Gap of a frustration-free condensate with 3 modes

N bosons with annihilators a, b, c have the Hamiltonian H/N, where H = 2B₁†B₁ + B₂†B₂ + 2B₃†B₃ + B₄†B₄ + 2B₅†B₅ and
B₁ = a² − b²
B₂ = a² − bc
B₃ = ab − b²
B₄ = ac − c²
B₅ = b² − bc
Bound the least nonzero level Δ as N → ∞.

All bounds are rounded outwards (lower ones down, upper ones up). The percentage width comes from the printed bounds.

H is a sum of positive terms hᵢⱼ, one for each pair of particles. On monomials in the creation operators it acts by differentiation, and is an integer matrix. Two particles: H = [[6,0,−4,−1], [0,2,−4,0], [−4,−2,12,−2], [−2,0,−4,3]] on a²,ab,b²,bc; H = [[1,−2], [−1,2]] on ac,c². So a pair term has norm at most 14.845.

Upper bounds. A condensate φ on which every B vanishes has zero energy. Move one boson to an eigenvector of the weighted sum of ∇B∇Bᵀ/|φ|². That state is an eigenstate of H/N up to an error of order 1/√N, so each nonzero eigenvalue x is at least Δ. For example, by amplitudes a:b:c,
1:1:1 has [[15,−12,−3], [−12,13,−1], [−3,−1,4]]/3, x(3x² − 32x + 51) = 0, so Δ ≤ (16 − √103)/3 ≤ 1.9504.

Lower bounds. H² sums products of pair terms that coincide (≥ 0), share one particle (T) or are disjoint (R ≥ 0). If T + tR ≥ κH for n particles and some fixed t, averaging over the n-subsets of N particles gives T + tR(n − 3)/(N − 3) ≥ κH(N − 2)/(n − 2). For large N the left side is at most H², so Δ ≥ κ/(n − 2). For n = 3, κ is the least generalized eigenvalue away from the zero mode. On the class of connected states on which H acts:
a³,a²b,a²c,ab²,abc,ac²,b³,b²c,bc²,c³: H = [[18,0,0,−4,−1,0,0,0,0,0], [0,10,0,−4,0,0,−12,−2,0,0], [0,0,8,0,0,−2,0,−4,−2,0], [−12,−4,0,16,−2,0,−12,0,0,0], [−6,0,0,−4,6,0,0,−4,−2,0], [0,0,−2,0,0,4,0,0,0,−6], [0,−4,0,−4,0,0,36,−4,0,0], [0,−2,−4,0,−2,0,−12,18,−4,0], [0,0,−2,0,−1,0,0,−4,8,0], [0,0,0,0,0,−2,0,0,0,6]], T = [[216,0,0,−64,−15,0,48,4,2,0], [0,90,8,−16,4,0,−276,−6,8,0], [0,8,28,0,2,−18,48,−28,−14,12], [−192,−16,0,176,−6,0,−408,48,4,0], [−90,8,4,−12,26,0,96,−32,−22,0], [0,0,−18,0,0,20,0,8,4,−42], [48,−92,16,−136,16,0,912,−156,16,0], [12,−6,−28,48,−16,8,−468,202,−40,0], [6,8,−14,4,−11,4,48,−40,42,0], [0,0,4,0,0,−14,0,0,0,30]], κ = −4.392
That proves nothing.

Lower bounds on Δ as n grows. Knabe's version uses only the n-particle gap ε and the pair term's norm, and the other columns are κ/(n − 2):
n | largest matrix | gap ε of H ≥ | Knabe (ε − 14.845)/(n − 2) | t = 0 | t = 1 | t = 100 | seconds
3 | 10 | 1.168 | none | fails (≈ −4.4) | fails (≈ −4.4) | fails (≈ −4.4) | 0.01
4 | 15 | 2.613 | none | fails (≈ −2.3) | fails (≈ −1.8) | fails (≈ −0.28) | 0.02
5 | 21 | 4.382 | none | fails (≈ −1.4) | fails (≈ −0.77) | 1.79 | 0.02
7 | 36 | 8.655 | none | fails (≈ −0.56) | 0.250 | 1.901 | 0.02
10 | 66 | 15.42 | 0.0718 | fails (≈ −0.027) | 0.962 | 1.926 | 0.03
15 | 136 | 25.68 | 0.833 | 0.346 | 1.40 | 1.937 | 0.1
25 | 351 | 45.38 | 1.32 | 0.626 | 1.66 | 1.9437 | 0.8

So 1.9437 ≤ Δ ≤ 1.9504, a width of 0.34% of the upper bound. A worst state (uncertified) at n = 25, t = 100 has mean composition 32:33:35%, against 33:33:33% (100% in all before rounding) for the best condensate above.